Nucleation of superconductivity in a film in a stepped magnetic field

The linearized Ginzburg–Landau operator H = −∂²/∂x² + (−i∂/∂y − A(x))² acts in the continuum strip, with ∂ψ/∂x = 0 at x = 0 and ∂ψ/∂x = 0 at x = 3. The field B = A′ is 2 for 0 < x < 1 and 0.5 for 1 < x < 3, and A(0) = 0. Enclose E, the bottom of the spectrum.

Bounds are rounded outwards (lower ones down, upper ones up), and the least values of G and the parabolas' minima are rounded down. Gaps come from the printed numbers.

Here A = 2x and ½x + 1.5 in turn. For ψ = e^(iky)f(x), the potential for f is (A − k)², with lowest level E(k).

From above, take f = 15 + 28x − 4x² on 0 < x < 3.
x | ∫f² | ∫f′² | ∫Af² | ∫A²f²
0 to 1 | 12203/15 | 1744/3 | 15491/15 | 160756/105
1 to 3 | 87886/15 | 992/3 | 226027/15 | 4115882/105
The best k is ⟨A⟩ ≈ 2.41303, with energy 0.1367 + 6.1041 − 5.8227, so E ≤ 0.419.

At k = 2.5, for any continuous F, expanding ∫(f′ + Ff)² ≥ 0 bounds E(k) by the least of G = F′ − F² + (A − 2.5)².
x | F | G | least
0 to 0.25 | −3.12x | 3.13 − 10x − 5.7344x² | 0.271
0.25 to 0.5 | −0.55 − 0.92x | 5.0275 − 11.012x + 3.1536x² | 0.309
0.5 to 0.75 | −1.11 + 0.2x | 5.2179 − 9.556x + 3.96x² | 0.278
0.75 to 1 | −1.47 + 0.68x | 4.7691 − 8.0008x + 3.5376x² | 0.305
1 to 1.25 | −1.43 + 0.64x | −0.4049 + 0.8304x − 0.1596x² | 0.265
1.25 to 1.5 | −1.28 + 0.52x | −0.1184 + 0.3312x − 0.0204x² | 0.263
1.5 to 1.75 | −1.22 + 0.48x | −0.0084 + 0.1712x + 0.0196x² | 0.292
1.75 to 2 | −1.08 + 0.4x | 0.2336 − 0.136x + 0.09x² | 0.271
2 to 2.25 | −1 + 0.36x | 0.36 − 0.28x + 0.1204x² | 0.281
2.25 to 2.5 | −0.91 + 0.32x | 0.4919 − 0.4176x + 0.1476x² | 0.299
2.5 to 2.75 | −0.71 + 0.24x | 0.7359 − 0.6592x + 0.1924x² | 0.290
2.75 to 3 | −0.49 + 0.16x | 0.9199 − 0.8432x + 0.2244x² | 0.298
The boundary terms have the right sign, as F(0) = 0 ≥ 0 and F(3) = −0.01 ≤ 0, so E(2.5) ≥ 0.263, against an uncertified estimate of 0.364.

A ranges from 0 to 3, and beyond those k the potential only rises. In between, E(k) − k² is a minimum of functions linear in k, so it's concave and lies above its chords. Fine step potentials bound E(k) at each node:
k | E(k) ≥ | parabola below E back to the last node (rounded) | its minimum
0 | 1.910 | – | –
1.7 | 0.685 | k² − 2.4206k + 1.9100 | 0.445 at 1.21
2.3 | 0.399 | k² − 4.4767k + 5.4053 | 0.395 at 2.24
2.4 | 0.375 | k² − 4.9400k + 6.4710 | 0.375 at 2.4
2.6 | 0.367 | k² − 5.0400k + 6.7110 | 0.360 at 2.52
3 | 0.535 | k² − 5.1800k + 7.0750 | 0.367 at 2.6
The weakest stretch, 2.4 to 2.6, gives E ≥ 0.360.

Finite elements at k = 2.531 give E ≤ 0.363770. Adding nodes where the bound is weakest, with each E(k) bounded to five places:
nodes | weakest k | lower | gap/max abs(B) | seconds
2 | 1.73 | −1.1 | 0.73 | 0.05
4 | 2.57 | 0.347 | 0.0084 | 0.09
7 | 2.54 | 0.36346 | 1.6e-4 | 0.1
8 | 2.53 | 0.363704 | 3.3e-5 | 0.2
With 8 nodes, the parabolas stay above the unrounded upper bound outside [2.4, 2.54], so any minimizing k lies there.

At k = 2.531, ⟨x⟩ ≈ 2.12, ⟨(A − k)²⟩ ≈ 0.159 and E″ ≈ 1.4, and the regions hold 0.0566 and 0.9434 of the state (uncertified). The commutator bound H ≥ B ≥ 0.5 is false here, as it omits a boundary term.